An electron and a repulsive charge in a spherical cavity: local-energy bounds

In effective atomic units, H = −½∇² + 1/r acts in the 3D continuum region r < 0.5, with ψ = 0 at r = 0.5. Bound E, the lowest level with ℓ = 0, from both sides. Levels are counted within that sector.

Bounds, including intermediate ones, are rounded outwards (lower ones down, upper ones up). Gaps and shortfalls come from the printed numbers.

Since 1/r ≥ 2, and the lowest level without it is at least 19.73, E ≥ 21.73.

Put r = ½x and write the radial function as f(x). On 0 < x < 1,
  Hf = [−2x f″ − 4f′ + 2f]/x.
The boundary condition is f(1) = 0. If f > 0 inside, E lies between the extremes of the local energy e = Hf/f (Barta). For e to stay finite, f needs f′(0) = ½f(0) (the cusp) and f″(1) = −2f′(1).

For f = a₀ + a₁x + a₂x² + a₃x³ that means a₀ − 2a₁ = 0, a₀ + a₁ + a₂ + a₃ = 0 and a₁ + 3a₂ + 6a₃ = 0, so f = 6 + 3x − 17x² + 8x³ = (1 − x)(6 + 9x − 8x²). Then e = (210 − 16x)/(6 + 9x − 8x²), which is least near x = 0.60 and greatest at x = 0, so 23.5 ≤ E ≤ 35.

Degree 5 allows:
  f = (1 − x)(4 + 6x − 2x² − 5x³ + 2x⁴) = 4 + 2x − 8x² − 3x³ + 7x⁴ − 2x⁵,
  f′ = 2 − 16x − 9x² + 28x³ − 10x⁴,
  f″ = −16 − 18x + 84x² − 40x³,
  x·Hf = 100x + 56x² − 286x³ + 134x⁴ − 4x⁵,
  e = (100 + 156x − 130x² + 4x³)/(4 + 6x − 2x² − 5x³ + 2x⁴).
Expand both polynomials in x^j(1 − x)^(4 − j):
j | numerator | denominator | ratio
0 | 100 | 4 | 25.00
1 | 556 | 22 | 25.27
2 | 938 | 40 | 23.45
3 | 612 | 25 | 24.48
4 | 130 | 5 | 26.00
The denominators are positive, so f has no other zero and e is a weighted mean of the ratios. Rows 2 and 4 prove 23.45 ≤ E ≤ 26.00. Subdivision sharpens that to 24.33 ≤ E ≤ 26.00, with e least near x = 0.52.

Degree 7 does better:
  f = (1 − x)(20 + 30x − 9x² − 22x³ − 2x⁴ + 11x⁵ − 3x⁶) = 20 + 10x − 39x² − 13x³ + 20x⁴ + 13x⁵ − 14x⁶ + 3x⁷,
  f′ = 10 − 78x − 39x² + 80x³ + 65x⁴ − 84x⁵ + 21x⁶,
  f″ = −78 − 78x + 240x² + 260x³ − 420x⁴ + 126x⁵,
  x·Hf = 488x + 234x² − 826x³ − 740x⁴ + 1202x⁵ − 364x⁶ + 6x⁷,
  e = (488 + 722x − 104x² − 844x³ + 358x⁴ − 6x⁵)/(20 + 30x − 9x² − 22x³ − 2x⁴ + 11x⁵ − 3x⁶).
Expand both polynomials in x^j(1 − x)^(6 − j):
j | numerator | denominator | ratio
0 | 488 | 20 | 24.400
1 | 3650 | 150 | 24.333
2 | 10826 | 441 | 24.549
3 | 15720 | 642 | 24.486
4 | 11742 | 478 | 24.565
5 | 4300 | 175 | 24.571
6 | 614 | 25 | 24.560
Rows 1 and 5, rounded outwards, prove 24.333 ≤ E ≤ 24.572. Subdivision sharpens that to 24.388 ≤ E ≤ 24.564, with e least near x = 0.05.

The next level in the sector is Δ ≈ 60.6 higher. Polynomials fitted to flatten e about a numerical solution's energy, checked exactly, give:
degree | lower | upper | gap/Δ | seconds
5 | 24.24 | 24.79 | 0.0091 | 0.007
7 | 24.5061 | 24.5161 | 1.7e-4 | 0.01
9 | 24.51098 | 24.51110 | 2.0e-6 | 0.01
11 | 24.51104269 | 24.51104351 | 1.4e-8 | 0.02

At E ≈ 24.51 the eigenfunction's series begins 1 + 0.5x − 1.96x² − 0.674x³ + 1.17x⁴ + 0.314x⁵, and f/20 begins 1 + 0.5x − 1.95x² − 0.65x³ + x⁴ + 0.65x⁵. The printed f of degree 7 has ⟨r⟩ ≈ 0.2569, against 0.2568 for the eigenfunction (both uncertified). Its bounds are 0.0029 Δ apart, while its mean energy is only 3.7e-7 Δ above E (from unrounded values). The comparison bound falls short of the best upper bound by 0.046 Δ (potential's minimum).

The sector's lowest level of H + g/r is concave in g, with slope ⟨1/r⟩. Local-energy bounds put it above 29.09 at g = 1, above 19.73 at g = −1 and below 24.52 at g = 0. The two chords give 4.57 ≤ ⟨1/r⟩ ≤ 4.79. By the virial theorem the mean pressure on the wall is P = (2E − ⟨1/r⟩)/(0.5π), so 28.15 ≤ P ≤ 28.30.